A strict-correlation bound on the ground state of three electrons hopping on 9 sites in a row

A finite lattice model has three spin-½ electrons, at most two per site. The sites are at A 0, B 1, C 2, D 3, E 4, F 5, G 6, H 7, J 8. The softened Coulomb pair energy 200/√(r² + 2) is rounded to w = 115, 82, 60, 47, 38, 32, 28, 25 at distances r = 1, 2, 3, 4, 5, 6, 7, 8. A pair on one site has w = 141. An attraction −w to each of D, F and H (−141 on the site itself) gives the rounded site energies v = A −126, B −161, C −213, D −270, E −290, F −305, G −290, H −270, J −213. With n_i counting the particles on site i, the Hamiltonian is Ĥ = T + Σ v_i n_i + W, where W is the total repulsion and T hops with amplitude −t = −5 along the bonds AB, BC, CD, DE, EF, FG, GH, HJ. E₀ is its lowest eigenvalue.

Bounds are rounded outwards (lower ones down, upper ones up). Gaps come from the printed numbers.

The pair energies are
    A   B   C   D   E   F   G   H   J
A 141 115  82  60  47  38  32  28  25
B     141 115  82  60  47  38  32  28
C         141 115  82  60  47  38  32
D             141 115  82  60  47  38
E                 141 115  82  60  47
F                     141 115  82  60
G                         141 115  82
H                             141 115
J                                 141

Upper bounds. Without hopping, the best configuration (list of occupied sites) is DFH, with repulsion 82 + 47 + 82 = 211 and site energy −845, so E₀ ≤ −634. A trial vector from diagonalizing 324 states of least |S_z| gives E₀ ≤ −639.60, with ⟨n⟩ = A 8×10⁻⁷, B 0.0002, C 0.03, D 0.93, E 0.07, F 0.93, G 0.07, H 0.93, J 0.03 (rounding makes them total 2.99). Gaps are relative to the 5.60 that hopping gains.

Lower bounds. For any potential u, Ĥ = (T + Σ (v_i + u_i) n_i) + (W − Σ u_i n_i). The first part describes free fermions, and is at least the sum of its lowest filled levels, which are rounded down here. The second is classical, and is at least its minimum over the 156 configurations.
1. Take u = 0. The filled levels sum to −2·307.91 − 291.20 = −907.02. The classical minimum is 119, at AEJ. So E₀ ≥ −788.02 (gap 2650%).
2. Take u = −v, which leaves bare hopping. The filled levels sum to −2·9.52 − 8.10 = −27.14. The classical minimum is 211 − 845 = −634, at DFH. So E₀ ≥ −661.14 (gap 385%).
3. Take the mean field of the trial occupations, Σ_{j≠i} w_ij ⟨n_j⟩ + 70.5⟨n_i⟩, rounded and shifted: u = (0, 35, 84, 76, 158, 112, 158, 76, 84). The filled levels sum to −2·195.04 − 194.78 = −584.86. The classical minimum is 211 − 400 = −189, at CEG (tied with EGJ). So E₀ ≥ −773.86 (gap 2398%).
4. Maximize over u, which is Kohn–Sham theory with the strictly correlated functional, and round: u = (0, 19, 50, 93, 132, 128, 132, 93, 50). The filled levels sum to −2·180.91 − 179.69 = −541.51. The classical minimum is 161 − 264 = −103, at AEG (tied with BEG, CEG, DFH and EGJ). So E₀ ≥ −644.51 (gap 88%).

Before u is rounded, mixtures of the free ground states and of the classical minima share one density, A ≈0, B 0.001, C 0.07, D 0.86, E 0.14, F 0.86, G 0.14, H 0.86, J 0.07 (uncertified). The determinant of the filled levels is itself a trial state, with energy at most −605.8, which is worse than not hopping at all. The gap of 4.91 has two sources: the trial vector lies 3.18 above step 4's sum of levels and 1.73 above its classical minimum. Eight of the vector's likeliest configurations are
configuration | repulsion W | Σu | W − Σu above its minimum | probability
DFH | 82 + 47 + 82 = 211 | 314 | 0 | 0.812
DEH | 115 + 47 + 60 = 222 | 318 | 7 | 0.029
DGH | 60 + 47 + 115 = 222 | 318 | 7 | 0.029
DFG | 82 + 60 + 115 = 257 | 353 | 7 | 0.029
EFH | 115 + 60 + 82 = 257 | 353 | 7 | 0.029
CFH | 60 + 38 + 82 = 180 | 271 | 12 | 0.027
DFJ | 82 + 38 + 60 = 180 | 271 | 12 | 0.026
DGG | 60 + 60 + 141 = 261 | 357 | 7 | 0.0019

Changing the hopping, with u optimized anew and each gap relative to that hopping's gain:
t | E₀ ≥, with u = 0 | E₀ ≥, best u | E₀ ≤ | gap
2 | −782.3 | −635.94 | −634.91 | 113%
5 | −788.1 | −644.51 | −639.60 | 88%
8 | −796.8 | −656.55 | −647.68 | 65%
20 | −844.0 | −714.64 | −697.12 | 28%
80 | −1134.1 | −1030.43 | −1003.21 | 7.4%
200 | −1760.0 | −1674.82 | −1642.75 | 3.2%